Ranking eight arrangements of LiHe₂H⁶⁺ at R = 1.25 bohr

Two electrons (three for doublets and quartets) move in the continuum around fixed charges Z = 3, 2, 2 and 1. In atomic units Ĥ is the sum of h = −∇²/2 − ΣZ/r for each electron and the Coulomb energies among the electrons and among the centres. With R = 1.25, the shapes are:
(a) He(1), Li, He(2) and H lie on a line in that order, with spacings R, 3R/2 and R (C∞v)
(b) Li, H, He(1) and He(2) lie on a line in that order, with spacings R, 3R/2 and R (C∞v)
(c) Li, He(1), H and He(2) lie on a line in that order, with spacings R, 3R/2 and R (C∞v)
(d) Li, He(1), He(2) and H lie on a line in that order, with spacings R, 3R/2 and R (C∞v)
(e) He(1), He(2), Li and H lie on a line in that order, with spacings R, 2R and R (C∞v)
(f) He(1), Li, H and He(2) lie on a line in that order, with spacings R, 2R and R (C∞v)
(g) He(1), Li, He(2) and H lie on a line in that order, with spacings R, 2R and R (C∞v)
(h) Li, H, He(1) and He(2) lie on a line in that order, with spacings R, 2R and R (C∞v)
How are their lowest singlets, triplets, doublets and quartets ordered?

Bounds are rounded outwards (lower ones down, upper ones up). Widths come from the printed bounds.

Each shape's own Coulomb energy, and certified bounds on its lowest one-electron levels, are:

shape | centres' energy | lower bounds on the levels of h
(a) | 2/1.25 + 6/1.25 + 6/1.875 + 3/3.125 + 4/3.125 + 2/4.375 ≈ 12.297 | 1σ −7.526, 2σ −5.122, 3σ −4.888
(b) | 3/1.25 + 4/1.25 + 2/1.875 + 2/3.125 + 6/3.125 + 6/4.375 ≈ 10.598 | 1σ −6.434, 2σ −5.261, 3σ −4.137
(c) | 2/1.25 + 6/1.25 + 2/1.875 + 3/3.125 + 4/3.125 + 6/4.375 ≈ 11.078 | 1σ −6.996, 2σ −5.168, 3σ −4.288
(d) | 2/1.25 + 6/1.25 + 4/1.875 + 2/3.125 + 6/3.125 + 3/4.375 ≈ 11.779 | 1σ −7.094, 2σ −5.392, 3σ −4.737
(e) | 3/1.25 + 4/1.25 + 6/2.5 + 2/3.75 + 6/3.75 + 2/5 ≈ 10.533 | 1σ −6.642, 2σ −5.239, 3σ −4.048
(f) | 2/1.25 + 6/1.25 + 3/2.5 + 2/3.75 + 6/3.75 + 4/5 ≈ 10.533 | 1σ −7.093, 2σ −4.748, 3σ −4.131
(g) | 2/1.25 + 6/1.25 + 6/2.5 + 3/3.75 + 4/3.75 + 2/5 ≈ 11.067 | 1σ −7.214, 2σ −4.828, 3σ −4.533
(h) | 3/1.25 + 4/1.25 + 2/2.5 + 2/3.75 + 6/3.75 + 6/5 ≈ 9.733 | 1σ −6.265, 2σ −5.024, 3σ −3.846

The electrons' repulsion is positive, so filling those levels gives a lower bound, called bare. Bazley's bound restores part of the repulsion, by the Cauchy–Schwarz inequality 1/r₁₂ ≥ (Q r₁₂ Q)⁻¹ on a set Q of orbital pairs. Correlated Gaussians give the upper bound. If that lies below Bazley's bound ρ on the next level of the same symmetry (or a later one, if several are treated together), their residual, weighted by the inverse kinetic energy, gives a third lower bound (Temple and Lehmann). The lowest singlet has no node and so is totally symmetric, while for other spins the lower bounds are taken over every symmetry and Gaussians are tried in the likeliest. The leading configurations' weights are uncertified. Energies below include the centres' own, unrounded. Each enclosure's width is divided by the difference between the table's highest and lowest upper bounds, and braces group overlapping enclosures.

singlet | lowest found | bare | Bazley | best enclosure | width
(a) | ¹Σ⁺ (1σ)² 95% | −2.755 | −1.220 | [−1.0801674, −1.0800983] | 0.0058%
(b) | ¹Σ⁺ 1σ 2σ 98% | −2.270 | −0.809 | [−0.79658, −0.79269] | 0.32%
(c) | ¹Σ⁺ (1σ)² 92% | −2.914 | −1.480 | [−1.3601215, −1.3600773] | 0.0037%
(d) | ¹Σ⁺ (1σ)² 90% | −2.409 | −1.001 | [−0.893505, −0.893395] | 0.0092%
(e) | ¹Σ⁺ (1σ)² 61% | −2.751 | −1.191 | [−1.05055, −1.04600] | 0.38%
(f) | ¹Σ⁺ (1σ)² 95% | −3.653 | −2.138 | [−1.9928844, −1.9928542] | 0.0025%
(g) | ¹Σ⁺ (1σ)² 95% | −3.362 | −1.833 | [−1.7073890, −1.7073469] | 0.0035%
(h) | ¹Σ⁺ 1σ 2σ over 99% | −2.797 | −1.314 | [−1.30268, −1.30033] | 0.20%

So (f) < (g) < (c) < (h) < (a) < (e) < (d) < (b), with (f) the lowest of these by at least 0.2854652. Of 28 comparisons with the upper bounds, the bare bounds settle 0, Bazley's 27 and the best 28. Without the centres' energy the order is (a) < (g) < (d) < (f) < (c) < (e) < (b) < (h).

triplet | lowest found | bare | Bazley | best enclosure | width
(a) | ³Σ⁺ 1σ 2σ 84% | −0.351 | 0.239 | [0.24981, 0.25098] | 0.075%
(b) | ³Σ⁺ 1σ 2σ over 99% | −1.097 | −0.801 | [−0.790068, −0.789953] | 0.0074%
(c) | ³Σ⁺ 1σ 2σ 98% | −1.086 | −0.351 | [−0.320856, −0.320311] | 0.035%
(d) | ³Σ⁺ 1σ 2σ 88% | −0.707 | −0.048 | [−0.035228, −0.034343] | 0.057%
(e) | ³Σ⁺ 1σ 2σ over 99% | −1.348 | −0.999 | [−0.9884201, −0.9883199] | 0.0065%
(f) | ³Σ⁺ 1σ 2σ 98% | −1.308 | −0.554 | [−0.51483, −0.51311] | 0.11%
(g) | ³Σ⁺ 1σ 3σ 81% | −0.976 | −0.308 | [−0.30549, −0.30230] | 0.21%
(h) | ³Σ⁺ 1σ 2σ over 99% | −1.556 | −1.313 | [−1.3002816, −1.3002063] | 0.0049%

So (h) < (e) < (b) < (f) < (c) < (g) < (d) < (a), with (h) the lowest of these by at least 0.3117862. Of 28 comparisons with the upper bounds, the bare bounds settle 11, Bazley's 28 and the best 28. Without the centres' energy the order is (a) < (d) < (e) < (c) < (b) < (g) < (f) < (h).

doublet | lowest found | bare | Bazley | best enclosure | width
(d) | ²Σ⁺ | −7.801 | −5.168 | [−5.1014, −5.0337] | 12%
(f) | ²Σ⁺ | −8.401 | −5.704 | [−5.5996, −5.5562] | 7.4%
(g) | ²Σ⁺ | −8.190 | −5.612 | [−5.5150, −5.4849] | 5.1%
(h) | ²Σ⁺ | −7.821 | −5.787 | [−5.6319, −5.6185] | 2.3%

No doublet was sought for (a), (b), (c) or (e). For the others (h) < (f) < (g) < (d), with (h) the lowest of these by at least 0.0189. Of 6 comparisons with the upper bounds, the bare bounds settle 0, Bazley's 4 and the best 6. Without the centres' energy the order is (d) < (g) < (f) < (h).

quartet | lowest found | bare | Bazley | best enclosure | width
(d) | ⁴Σ⁺ | −5.444 | −3.863 | [−3.84013, −3.83121] | 2.4%
(f) | ⁴Σ⁺ | −5.439 | −4.169 | [−4.1338, −4.1230] | 2.9%
(g) | ⁴Σ⁺ | −5.509 | −4.059 | [−4.04877, −4.04082] | 2.1%
(h) | ⁴Σ⁺ | −5.402 | −4.250 | [−4.250, −4.2077] | 11%

No quartet was sought for (a), (b), (c) or (e). For the others (h) < (f) < (g) < (d), with (h) the lowest of these by at least 0.0739. Of 6 comparisons with the upper bounds, the bare bounds settle 0, Bazley's 6 and the best 6. Without the centres' energy the order is (d) < (g) < (f) < (h).